The monomer–dimer gas on a two-dimensional net with coordination 6 and 7

The infinite net has sites A, B and C in each cell (r₁,r₂). The bonds are A–A(0,1), A–B(−1,−1), A–B(−1,1), A–C, A–C(0,−1), B–B(0,1), B–C, B–C(0,−1), B–C(0,1), C–C(0,1) and their translates, where a bare letter means cell 0. Dimers cover bonds, no two sharing a site, with activity z = 1/2. Bound the pressure p = lim (ln Z)/N per site.

Bounds are rounded outwards (lower ones down, upper ones up). Gaps and percentages come from the printed numbers.

By Heilmann–Lieb the matching polynomial's roots are real, with squares x ≤ 4(7 − 1) = 24. So p is the mean of g(x) = ½ ln(1 + (1/2)x), whose derivatives alternate in sign. By Godsil, ⟨xᵏ⟩ counts closed walks of length 2k on the tree of self-avoiding paths.

From A, the paths of 1, 2, … steps number 6, 34, 192, 1006, 5100, and the closed walks of 2, 4, … steps 6, 6² + 2×5 + 4×6 = 70, 6³ + 2×6×34 + 2×5² + 4×6² + 192 = 1010, then 16164 and 274524.
From B, the paths of 1, 2, … steps number 7, 40, 214, 1092, 5580, and the closed walks of 2, 4, … steps 7, 7² + 2×5 + 5×6 = 89, 7³ + 2×7×40 + 2×5² + 5×6² + 214 = 1347, then 22129 and 381147.
From C, the paths of 1, 2, … steps number 7, 40, 208, 1084, 5554, and the closed walks of 2, 4, … steps 7, 7² + 2×5 + 5×6 = 89, 7³ + 2×7×40 + 2×5² + 5×6² + 208 = 1341, then 21915 and 375679.
With six rings of 3 bonds per cell, the mean first departs from that on the tree of all non-reversing paths at k = 3: 3734/3 − 6×6/3 = 3698/3.

For k = 0, 1, …, the moments mₖ = ⟨xᵏ⟩ begin 1, 20/3, 248/3, 3698/3, 60208/3, 1031350/3, 18257282/3, 110232726. The means of (24 − x)xᵏ begin 52/3, 232/3, 2254/3, 28544/3, 413642/3, 6495118/3.

A Gauss, Radau or Lobatto rule replaces the spectrum by a few weighted nodes with the same moments up to order K, fixing none, one or both ends of x's range as nodes. The others are the roots of a polynomial that is orthogonal under the weight which vanishes at those ends. The rule integrates a Hermite interpolant of g, whose remainder has one sign, so rules with a node at 0 give lower bounds and the others upper bounds.
K = 1: Lobatto gives (13/18) g(0) + (5/18) g(24), so p ≥ 0.356.
   Gauss gives g(20/3), so p ≤ 0.734.
K = 2: Radau gives (43/93) g(0) + (50/93) g(62/5), so p ≥ 0.530.
   Radau gives (338/381) g(58/13) + (43/381) g(24) ≈ 0.520 + 0.145, so p ≤ 0.665.
K = 3: Lobatto gives 0.3906 g(0) + 0.5572 g(1127/116) + (173/3314) g(24) ≈ 0 + 0.4925 + 0.0669, so p ≥ 0.559.
   Gauss, from the roots of 172x² − 3067x + 6228, gives 0.6709 g(2.337) + 0.3291 g(15.49) ≈ 0.260 + 0.357, so p ≤ 0.617.
K = 4: Radau, from the roots of 3114x² − 71764x + 314095, gives 0.2964 g(0) + 0.47935 g(5.874) + 0.22426 g(17.17) ≈ 0 + 0.328 + 0.253, so p ≥ 0.581.
   Radau, from the roots of 15846x² − 240340x + 385423, gives 0.6026 g(1.823) + 0.37256 g(13.34) + 0.024861 g(24) ≈ 0.195 + 0.380 + 0.032, so p ≤ 0.607.
K = 5: Lobatto, from the roots of 385423x² − 7906692x + 29397283, gives 0.2660 g(0) + 0.4563 g(4.878) + 0.2659 g(15.64) + 0.01180 g(24) ≈ 0 + 0.282 + 0.289 + 0.015, so p ≥ 0.586.
   Gauss, from the roots of 279277x³ − 7882704x² + 53964257x − 52380298, gives 0.4861 g(1.159) + 0.3492 g(8.920) + 0.1647 g(18.15) ≈ 0.1111 + 0.2964 + 0.1902, so p ≤ 0.598.

Gaps are relative to the last row's midpoint, p ≈ 0.593, and K = 9 is skipped.
K | p ≥ | p ≤ | gap/p
6 | 0.5905 | 0.5958 | 0.89%
7 | 0.5913 | 0.5940 | 0.46%
8 | 0.5922 | 0.5935 | 0.22%
10 | 0.59268 | 0.59298 | 0.051%
These rules and 10 exact moments took 2 s. The Mayer series begins 5/3 − 31/6 + 1849/72 − 3763/24 ≈ −134.6, with growing terms. Over a range of z, K = 8 gives:
z | p ≥ | p ≤
1/8 | 0.261038 | 0.261046
1/4 | 0.40635 | 0.40650
1/2 | 0.5922 | 0.5935
1 | 0.8133 | 0.8195
2 | 1.060 | 1.081
5 | 1.413 | 1.471

The covered share of the sites is ρ = ⟨zx/(1 + zx)⟩. Its derivatives in x alternate too, and the rules without the top node are Padé approximants. These are the first few.
ρ ≤ 20z/(3 + 20z) ≤ 0.7693
ρ ≥ 100z/(15 + 186z) ≥ 0.4629
ρ ≤ (3440z + 18684z²)/(516 + 9201z + 18684z²) ≤ 0.6530
ρ ≥ (62280z + 663008z²)/(9342 + 215292z + 942285z²) ≥ 0.5584
K = 10 gives 0.5928 ≤ ρ ≤ 0.5949. The Bethe approximation, which ignores rings, gives p ≈ 0.5941, and that lies 0.19% of p above the upper bound.